Eight bosons on Haldane's sphere at 2l = 15 with Coulomb repulsion

N = 8 bosons share the 16 orbitals of one Landau level on a sphere, a finite shell with l = 15/2. That is one flux quantum above the value 2l = 2 N − 2 of Laughlin's ν = 1/2 state. With n_m the number of pairs of angular momentum 2l − m (m even), and Haldane's pseudopotentials V_m as coefficients,
H = 0.9408 n₀ + 0.3647 n₂ + 0.2755 n₄ + 0.2361 n₆ + 0.2142 n₈ + 0.201 n₁₀ + 0.1932 n₁₂ + 0.1892 n₁₄.
These are the rounded values for 1/r (in units of e²/εℓ) in the n = 0 Landau level, with r the chord in magnetic lengths ℓ and radius √(15/2). There is no neutralizing background. Bound the ground-state energy E.

Bounds are rounded outwards (lower ones down, upper ones up), and the certificate's constant down. Gaps come from the printed numbers.

The 8 numbers n_m ≥ 0 sum to 28. Spread evenly over the pair states they give 11.77, the mean energy of all 490,314 states. The occupations 1000300000030001 of the L_z orbitals give E ≤ 9.50. An unrestricted condensate (0.1 s) gives E ≤ 10.37. The best vector in 12,346 occupation states (0.3 s) gives E ≤ 7.70. Gaps to the best upper bound are given as shares of the 4.07 gained below that mean.

Minimizing ⟨H⟩ over mean n_m, under conditions that every state obeys, bounds E from below. The rank-k density multipole has the square G_k = 8 + 2 Σ R_k(m) n_m ≥ 0, where the 6j symbol in R_k(m) = 16(−1)^m{15/2 15/2 15−m; 15/2 15/2 k} makes it a polynomial in x = (15 − m)(16 − m)/127.5 − 1: R₁ = x, R₂ = (255 x² + 2 x − 85)/168.
With G₁ alone, the minimum 7.11 has n₄ = 90/7 and n₆ = 106/7, where R₁ ≈ 0.035, −0.294 and G₁ = 0. Dually, with rounded multipliers, every V_m ≥ 0.2712 + 0.1196 R₁, and Σ R_k n_m ≥ −4, so E ≥ 28·0.2712 − 4·0.1196 ≥ 7.11.
With G₁ and G₂ alone, the minimum 7.49 has n₂ ≈ 3.54, n₄ ≈ 18.20 and n₁₄ ≈ 6.25, where R₂ ≈ −0.224, −0.504, 0.953 and G₁ = G₂ = 0. Dually, again with rounded multipliers, every V_m ≥ 0.3026 + 0.1799 R₁ + 0.0666 R₂, so E ≥ 28·0.3026 − 4·0.2465 ≥ 7.48.
With G₁, …, G₃ alone, the minimum 7.58 has n₂ ≈ 6.24, n₄ ≈ 12.66, n₁₀ ≈ 8.05 and n₁₂ ≈ 1.06, where R₃ ≈ −0.464, −0.075, 0.045, −0.490 and G₁ = G₂ = G₃ = 0.
Each row gives the bound, and the multipole that its minimum violates most, both from unrounded n_m.
conditions | E ≥ | gap | worst multipole | time
G_k, k ≤ 1 | 7.11 | 14% | G₂ = −16 | <1 ms
G_k, k ≤ 2 | 7.49 | 5.2% | G₃ = −9.3 | <1 ms
G_k, k ≤ 3 | 7.58 | 2.9% | all ≥ 0 | <1 ms
Onsager's choice, subtracting the potential's own multipole expansion, gives 6.46 (gap 30%).

A rounded certificate for the full linear program subtracts
0.0941 G₁ + 0.042 G₂ + 0.0104 G₃
from H, leaving the constant −1.1720 and pair energies ≥ 0.3126. So E ≥ 28·0.3126 − 1.1720 ≥ 7.58. The best trial state's excess of 0.12 over that sits, by unrounded values, in G₂ (31%), G₁ (27%), G₃ (24%), n₆ (11%) and n₈ (5%), with the other 2% in smaller terms.

In all, 7.58 ≤ E ≤ 7.70.

The mean n_m at each optimum, and the structure factor from all the unrounded n_m (uncertified):
m | x | spread evenly | linear program | best trial
0 | 0.88 | 6.38 | 0 | 0.002
2 | 0.43 | 5.56 | 6.24 | 8.98
4 | 0.04 | 4.74 | 12.66 | 5.43
6 | −0.29 | 3.91 | 0 | 4.58
8 | −0.56 | 3.09 | 0 | 3.73
10 | −0.76 | 2.26 | 8.05 | 2.77
12 | −0.91 | 1.44 | 1.06 | 1.75
14 | −0.98 | 0.62 | 0 | 0.74
G_k/8 for k = 1, …, 12, linear program: 0, 0, 0, 1.18, 2.59, 0.03, 0.88, 2.12, 1.65, 2.41, 1.83, 0.52.
Best trial: 0.04, 0.10, 0.32, 0.78, 1.30, 1.60, 1.67, 1.62, 1.55, 1.50, 1.48, 1.48.

Adding ⟨H⟩ ≤ 7.7 and extremizing each quantity proves that every ground state has ⟨n₀⟩ ≤ 0.30, 5.07 ≤ ⟨n₂⟩ ≤ 10.47, ⟨G₇⟩ ≤ 28.10 and G₁ ≤ 1.24. As L(L + 1) = 63.75 G₁, its angular momentum is L ≤ 8, out of a possible 60.